A one-dimensional cluster A₃B₂ with contact forces

The real line holds three bosons A of mass 4 and two bosons B of mass 1. H = Σpᵢ²/2mᵢ + Σgᵢⱼδ(xᵢ − xⱼ) over ten pairs (ħ = 1), where g(AA) = −2, g(AB) = −1 and g(BB) = −2. Is A₃B₂ stable, and where is the bottom E of its spectrum?

Decimal bounds, including those on the margin of stability, are rounded outwards (lower ones down, upper ones up). Percentages come from the printed bounds.

A pair of reduced mass μ has the cusp exp(−κ|x|), with κ = −μg: κ(AA) = 2 × 2 = 4, κ(AB) = 1 × 4/5 = 4/5 and κ(BB) = 2 × 1/2 = 1. So A₂ is bound at −½ × 4 × 2 = −4, AB is bound at −½ × 4/5 × 1 = −2/5 and B₂ is bound at −½ × 1 × 2 = −1.

Hall–Post: the internal kinetic energy is the sum of the pairs' relative ones with weights (mᵢ + mⱼ)/14, and each weight divides that pair's energy. That gives E ≥ −3 × 4/(4/7) − 6 × (2/5)/(5/14) − 1/(1/7) = −868/25 = −34.7200.

Barta: E is at least the least Hψ/ψ of any positive ψ. The product ψ of the ten cusps cancels every δ, and decays in each gap at the rate a = Σκ of the pairs spanning it. With vᵢ = −∂ᵢ ln ψ/mᵢ, the six orderings up to reflection have
ordering | a | v | Hψ/ψ = −Σ½mv² | probability, rounded to sum to 1
AAABB | 48/5, 56/5, 24/5, 17/5 | −12/5, −2/5, 8/5, 7/5, 17/5 | −288/25 − 8/25 − 128/25 − 49/50 − 289/50 = −593/25 | 0.3786
AABAB | 48/5, 56/5, 57/5, 17/5 | −12/5, −2/5, −1/5, 2, 17/5 | −288/25 − 8/25 − 1/50 − 8 − 289/50 = −641/25 | 0.1594
AABBA | 48/5, 56/5, 57/5, 48/5 | −12/5, −2/5, −1/5, 9/5, 12/5 | −288/25 − 8/25 − 1/50 − 81/50 − 288/25 = −25 | 0.0565
ABAAB | 48/5, 57/5, 57/5, 17/5 | −12/5, −9/5, 0, 2, 17/5 | −288/25 − 81/50 − 8 − 289/50 = −673/25 | 0.1566
ABABA | 48/5, 57/5, 57/5, 48/5 | −12/5, −9/5, 0, 9/5, 12/5 | −288/25 − 81/50 − 81/50 − 288/25 = −657/25 | 0.0278
BAAAB | 17/5, 57/5, 57/5, 17/5 | −17/5, −2, 0, 2, 17/5 | −289/50 − 8 − 8 − 289/50 = −689/25 | 0.2211
The least value, in BAAAB, proves E ≥ −689/25 = −27.5600. The probabilities go as 1/Πa, halved for ABABA and BAAAB with no separate mirror image, and averaging with their unrounded values gives E ≤ −25.5196.

The v need not be a gradient. Squaring ∂ᵢ + mᵢvᵢ proves E ≥ −max Σ½mv² whenever the separation speeds of two neighbours, before and after their exchange, add up to at least −2g: 4 for AA, 2 for AB and 4 for BB. The optimum rounds to this, with v reversed and negated in mirror images.
ordering | v | Σ½mv²
AAABB | −2.45, −0.45, 1.55, 1.72, 3.72 | 25.6134
AABAB | −2.42, −0.42, 0.13, 1.96, 3.4 | 25.53725
AABBA | −2.43, −0.43, −0.14, 1.86, 2.42 | 25.632
ABAAB | −2.38, −1.48, −0.03, 1.97, 3.3 | 25.6326
ABABA | −2.38, −1.71, 0, 1.71, 2.38 | 25.5817
BAAAB | −3.1, −2, 0, 2, 3.1 | 25.61
In AAABB, for instance, AA has 2 × 2 = 4, AB has 0.17 + 1.83 = 2 with AABAB and BB has 2 × 2 = 4. Hence E ≥ −25.6326.

For an upper bound, let the rate in a gap depend freely on the two groups that it separates: a = 9.7 for A–A₂B₂, 3.4 for B–A₃B, 11.4 for A₂–AB₂, 11.3 for AB–A₂B and 5.1 for B₂–A₃.
ordering | probability, rounded to sum to 1 | v | Σ½mv² | contacts Σga
AAABB | 0.3579 | −2.425, −0.425, 1.575, 1.7, 3.4 | 24.31 | −19.4 − 22.8 − 5.1 − 6.8 = −54.1
AABAB | 0.1615 | −2.425, −0.425, 0.1, 1.975, 3.4 | 25.71 | −19.4 − 11.4 − 11.3 − 3.4 = −45.5
AABBA | 0.0566 | −2.425, −0.425, 0.1, 1.6, 2.425 | 25.17 | −19.4 − 11.4 − 22.6 − 9.7 = −63.1
ABAAB | 0.1630 | −2.425, −1.6, 0, 1.975, 3.4 | 26.62 | −9.7 − 11.3 − 22.6 − 3.4 = −47
ABABA | 0.0286 | −2.425, −1.6, 0, 1.6, 2.425 | 26.08 | −9.7 − 11.3 − 11.3 − 9.7 = −42
BAAAB | 0.2324 | −3.4, −1.975, 0, 1.975, 3.4 | 27.16 | −3.4 − 22.6 − 22.6 − 3.4 = −52
The unrounded entries give E ≤ −25.5551, and sums of 3, 8 and 24 such functions, with identical particles told apart and then symmetrized, give −25.5613, −25.5768 and −25.5799 (2.8 s).

Against E ≤ −25.5799, relative gaps are 36% for Hall–Post, 7.7% for Barta and 0.093% for the unrounded v, whose bound is −25.6036 (9 ms). Uncertified, the optimum's multipliers (and the trial state) give probability 0.333 (0.346) to AAABB, 0.255 (0.245) to BAAAB and 0.166 (0.163) to ABAAB, the trial state's three likeliest orderings, while ⟨δ⟩ is 5.59 (5.59) for AA, 2.32 (2.32) for AB and 1.89 (1.87) for BB.

The same bound on the fragments gives thresholds of at least −19.2594 for B + A₃B, −17 for B₂ + A₃, at least −9.3017 for A + A₂B₂, at least −6.4020 for A₂ + AB₂ and at least −5.8866 for AB + A₂B. So A₃B₂ is stable, by at least 6.3205, or about 25% of |E|.